How much frustration a ferromagnet on a five-coordinated trigonal net survives, J = (J₁, −1, −1)

Spins 1/2 sit on an infinite five-coordinated trigonal net. Its 3D cell has six sites (A1 to A6), and A4(1,0,0) is A4 shifted by (1,0,0) cells. Each cell's 15 bonds form three symmetry classes:
class 1, J₁ > 0: A1–A4, A1–A6, A2–A3, A2–A5, A3–A5, A4–A6 (making triangles)
class 2, J₂ = −1: A1–A4(1,0,0), A1–A6(0,0,1), A2–A3(−1,0,0), A2–A5(0,0,−1), A3–A5(0,−1,0), A4–A6(0,1,0) (making chains)
class 3, J₃ = −1: A1–A2, A3–A4(1,0,1), A5–A6(0,1,1) (making dimers)
H = Σ J Sᵢ·Sⱼ counts each bond once, with ħ = 1. Bound J₁*, the largest J₁ at which the fully polarized state is a ground state.

Bounds are rounded outwards (lower ones down, upper ones up), and a tiny safety margin can shift even round values. Gaps and percentages come from the printed bounds.

Let p₁, p₂, p₃ average the singlet projector Π = 1/4 − S·S by class. A cell's energy exceeds the polarized state's by −6J₁p₁ + 6p₂ + 3p₃. Three spins obey aΠ₁₂ + bΠ₂₃ ≥ Π₁₃/(1/a + 1/b) for a, b > 0, like conductances in series. The path A1–A2–A5(0,0,−1)–A6(0,1,0)–A4 spans a class-1 bond. Sharing each ferromagnetic coupling among that path's symmetry copies gives 1/2 to each of its two class-2 bonds and 1/4 to each of its two class-3 bonds. So J₁* ≥ 1/(2 × 2 + 2 × 4) = 1/12.

To test magnons of long wavelength, tilt the spins by small angles proportional to u = 0, −4, 7, −11, 0, −4 on A1, A2, A3, A4, A5, A6, growing by 11, −5 and 6 per cell along the axes. A bond's Π is then proportional to (Δu)², and by class Σ(Δu)² is 2 × 4² + 2 × 7² + 2 × 11² = 372, 4 × 2² = 16 and 1² + 3² + 4² = 26. So J₁* ≤ (16 + 26)/372 = 7/62 < 0.113.

This optimized state lies below the polarized one for J₁ over its entry, by interval arithmetic.
state | J₁* ≤
one magnon, with Bloch phases (1°, 1°, 2°) per cell | 0.112
A search for compact bound states of two, three or four magnons found none that beats one magnon.

Spread the coefficients of −6J₁p₁ + 6p₂ + 3p₃ over a cluster to make an operator W, perhaps with added terms whose weights cancel over equivalent places. If W ≥ 0, then summing its symmetry copies shows that no state lies below the polarized one, so J₁* ≥ J₁. Here are six of 32 clusters tried with tuned weights, each the best trade-off of bound and simplicity in its size range, except IV, picked as a weaker contrast:
I, a pentagon: A1, A2, A3, A5(0,−1,0), A6(0,0,1)
II, a pentagon with four of its 14 neighbours: A1, A2, A3, A5(0,−1,0), A6(0,0,1), A4(0,0,1), A1(0,0,1), A4(1,0,1), A3(−1,0,0)
III, a class-1 bond with five of its seven neighbours and four further sites: A1, A4, A6, A2, A3(−1,0,−1), A6(0,1,0), A4(1,0,0), A5(0,0,−1), A3(0,0,−1), A2(0,0,−1), A5(0,−1,−1)
IV, a hexagon with six of its 16 neighbours: A1, A2, A3, A2(1,0,0), A1(1,0,0), A4(1,0,0), A6(0,0,1), A5(1,0,−1), A5(0,−1,0), A6(1,1,0), A5(0,0,−1), A6(1,0,1)
V, a class-1 bond with six of its seven neighbours and five further sites: A1, A4, A6, A2, A3(−1,0,−1), A6(0,1,0), A4(1,0,0), A5(0,0,−1), A3(0,0,−1), A2(0,0,−1), A6(0,0,1), A5(0,−1,−1), A1(0,0,−1)
VI, a class-1 bond with its seven neighbours and five further sites: A1, A4, A6, A2, A3(−1,0,−1), A6(0,1,0), A4(1,0,0), A5(0,0,−1), A3(0,0,−1), A2(0,0,−1), A6(0,0,1), A1(−1,0,0), A5(0,−1,−1), A1(0,0,−1)
The table has the best J₁ at which a search by Newton's method certified each, to 0.001, with the number of free weights in brackets.
cluster | sites | equal weights | tuned weights | added pair terms | added four-site terms | gap relative to 0.112 | seconds
I | 5 | 0.083 | 0.083 (2) | 0.083 (3) | none free | 26% | 0.1
II | 9 | 0.046 | 0.091 (9) | 0.092 (24) | not run | 18% | 2
III | 11 | 0.037 | 0.092 (13) | 0.094 (43) | not run | 16% | 17
IV | 12 | 0.062 | 0.083 (4) | 0.099 (11) | not run | 12% | 3
V | 13 | 0.091 | 0.095 (16) | 0.096 (56) | not run | 14% | 52
VI | 14 | 0.087 | 0.096 (17) | 0.098 (68) | not run | 13% | 66

At J₁ = 0.092, number the sites of III from 1 to 11 and share out these weights evenly:
Π, class 1, total −0.552: −0.19 over 1–2; −0.1 over 1–3; 0.02 over 2–3; −0.19 over 8–9; −0.112 over 8–10; 0.02 over 9–10
Π, class 2, total 6: 1.47 over 1–7; 1.5 over 2–6; 1.87 over 4–8; 0.59 over 5–10; 0.57 over 9–11
Π, class 3, total 3: 0.94 over 1–4; 0.3 over 2–5; 0.26 over 3–11; 0.77 over 6–8; 0.73 over 7–9
Interval Cholesky factorization proves W ≥ 0.0022 outside the polarized multiplet, where it vanishes, so J₁* ≥ 0.092.

The best lower bound is the table's entry for IV with added pair terms, whose certificate isn't printed. So 0.099 ≤ J₁* ≤ 0.112. Cluster IV closes 55% of the distance from 1/12 to 0.112. No state tried beats the single magnon's 0.112, but the bounds leave room for one.